The best shape of cluster for the periodic Anderson model on the square lattice with diagonal bonds at n = 2

Spin-½ electrons move on an infinite two-dimensional lattice. Each site i also has a second orbital, labelled i′. The bond vectors, in the lattice basis, are of two types:
  α (sides): (1,0), (0,1), with t = 1
  β (diagonals): (1,1), (1,−1), with t = −0.3
Each site has eight bonds.

  H = −Σ_bonds t T_ij + Σ_sites [U₂ d_i′ + ε′ n_i′ − v T_ii′],

with T_ij = Σ_σ (c†_iσ c_jσ + h.c.), n_i = n_i↑ + n_i↓ and d_i = n_i↑ n_i↓. Here U₂ = 4, ε′ = −2 and v = 1. There are n = 2 electrons per site, and e is the ground-state energy per site.

Which of these clusters of four sites gives the highest lower bound on e? Sites are named by position, so 10 is the site at (1,0).
  (a) 00 02 11 21
  (b) 01 02 10 11
  (c) 00 01 02 11
  (d) 00 01 10 11

Bounds are rounded outwards (lower ones down, upper ones up). Gaps come from the printed numbers.

Averaging a ground state over the lattice's symmetries keeps its energy and gives equivalent terms equal means. So if a cluster operator h has the same total coefficient, for each type of term, as one cell of H − μ Σ (n_i + n_i′), then e − 2μ = ⟨h⟩, which is at least the lowest level λ of h over all sectors of particle number and Sᶻ. Each bound has its own best μ, and a cluster's means refer to a mixture of the lowest states of h with the right density. A cell has two α bonds and two β bonds, so with the sites numbered as listed, equal weights are:
cluster | bonds | shape | weight of a bond (α, β) | of a site
(a) | α 34, β 13 23 | star | 2, 1 | 1/4
(b) | α 12 14 34, β 13 24 | two triangles | 2/3, 1 | 1/4
(c) | α 12 23 24, β 14 34 | two triangles | 2/3, 1 | 1/4
(d) | α 12 13 24 34, β 14 23 | complete graph | 1/2, 1 | 1/4

Upper bounds come from trial states. Uncorrelated sites, filled at random so as to minimize just the on-site terms, have energy about −3.2361. A Hartree–Fock state in a doubled cell (local spins up to 0.41 per orbital, hardly any net spin) gives e ≤ −4.0422. Separate strips holding 5/8 of the bonds, in matrix-product states of bond dimension 50, give e ≤ −3.9207. A gap is the distance from a lower bound to −4.0422, relative to the energy −3.2361 + 4.0422 = 0.8061 gained over the uncorrelated sites.

Each bound is at its best μ. N lists the particle numbers in one optimal mixture, with uncertified probabilities.
cluster | equal weights | optimized weights | gap | N | seconds
(a) | −6.7536 | −6.2922 | 279% | 7 (0.113), 8 (0.773), 9 (0.112), others (0.002) | 28
(b) | −5.3105 | −5.1340 | 135% | 8 | 9
(c) | −5.1176 | −4.9253 | 110% | 8 | 11
(d) | −4.7266 | −4.7266 | 85% | 8 | 3

Cluster (d) is best either way. Here a cluster with more bonds always gives the better optimized bound. Reweighting helps (a) most, by 0.4614.

The weights of (a), at μ = 0, round to
  h = −0.55 T_33′ − 0.45 T_44′ − 2 T_34 + 0.6(T_13 + T_23)/2 + 1.59 d_3′ + 2.41 d_4′ − 0.79 n_3′ − 1.21 n_4′.
With 0, 1, 2, … electrons the lowest levels are about 0.00, −2.24, −4.48, −5.61, −6.283, −6.292, −6.292, −6.292, −6.292, −6.292, −6.292, −6.292, −6.283, −5.61, −4.47, −2.24, 0.00. The proved minimum gives e ≥ −6.2922.

The weights of (c), at μ = −0.49, round to
  h = −0.05(T_11′ + T_33′)/2 − 0.77 T_22′ − 0.18 T_44′ − 1.3(T_12 + T_23)/2 − 0.7 T_24 + 0.6(T_14 + T_34)/2 + 0.2(d_1′ + d_3′)/2 + 2.95 d_2′ + 0.85 d_4′ − 0.08(n_1′ + n_3′)/2 − 1.1 n_2′ − 0.33 n_4′ + 0.02(n_1 + n_3)/2 + 0.19 n_2 + 0.28 n_4.
The levels are about 0.00, −1.61, −2.81, −3.25, −3.63, −3.85, −3.896, −3.939, −3.946, −3.941, −3.917, −3.85, −3.78, −3.23, −2.18, −0.33, 1.96. The proved minimum gives e ≥ −3.9456 − 0.49 × 2 = −4.9256. A separate certificate, not shown, has less rounded coefficients, and its own minimum over all particle numbers gives −4.9253.

For (d) the weights, at μ = −0.5, round to
  h = −(T_11′ + T_22′ + T_33′ + T_44′)/4 − 2(T_12 + T_13 + T_24 + T_34)/4 + 0.6(T_14 + T_23)/2 + 4(d_1′ + d_2′ + d_3′ + d_4′)/4 − 1.5(n_1′ + n_2′ + n_3′ + n_4′)/4 + 0.5(n_1 + n_2 + n_3 + n_4)/4.
The levels are about 0.00, −0.74, −1.48, −2.00, −2.53, −2.97, −3.40, −3.61, −3.727, −3.677, −3.60, −3.03, −2.37, −1.68, −0.99, 0.50, 2.00. The proved minimum gives e ≥ −3.7266 − 0.5 × 2 = −4.7266.

The gap 0.6844 of (d) splits among the terms of H by the difference of their uncertified means:
term | coefficient per site | mean in the bound | in the best trial state | part of the gap
T_ii′ | −1 | 1.13603 | 0.91067 | 0.2254
T_ij on α bonds | −2 | 0.91146 | 0.71735 | 0.3882
T_ij on β bonds | 0.6 | −0.33866 | −0.06317 | 0.1653
d_i′ | 4 | 0.05187 | 0.06836 | 0.0660
n_i′ | −2 | 0.88592 | 0.96622 | −0.1606
These approximate parts add up to 0.6843.

Two shapes can share H, each adding its own λ. Pairing (d) with (c) gives −4.7237. No other pair was tried.

Result: −4.7237 ≤ e ≤ −4.0422, a gap of 85%. The lower bound comes from pairing (d) with (c), by a separate certificate that is not shown.

With U₂ set to zero, the optimized bounds become (a) −6.7025, (b) −5.7324, (c) −5.6419 and (d) −5.4838, so the lead is unchanged.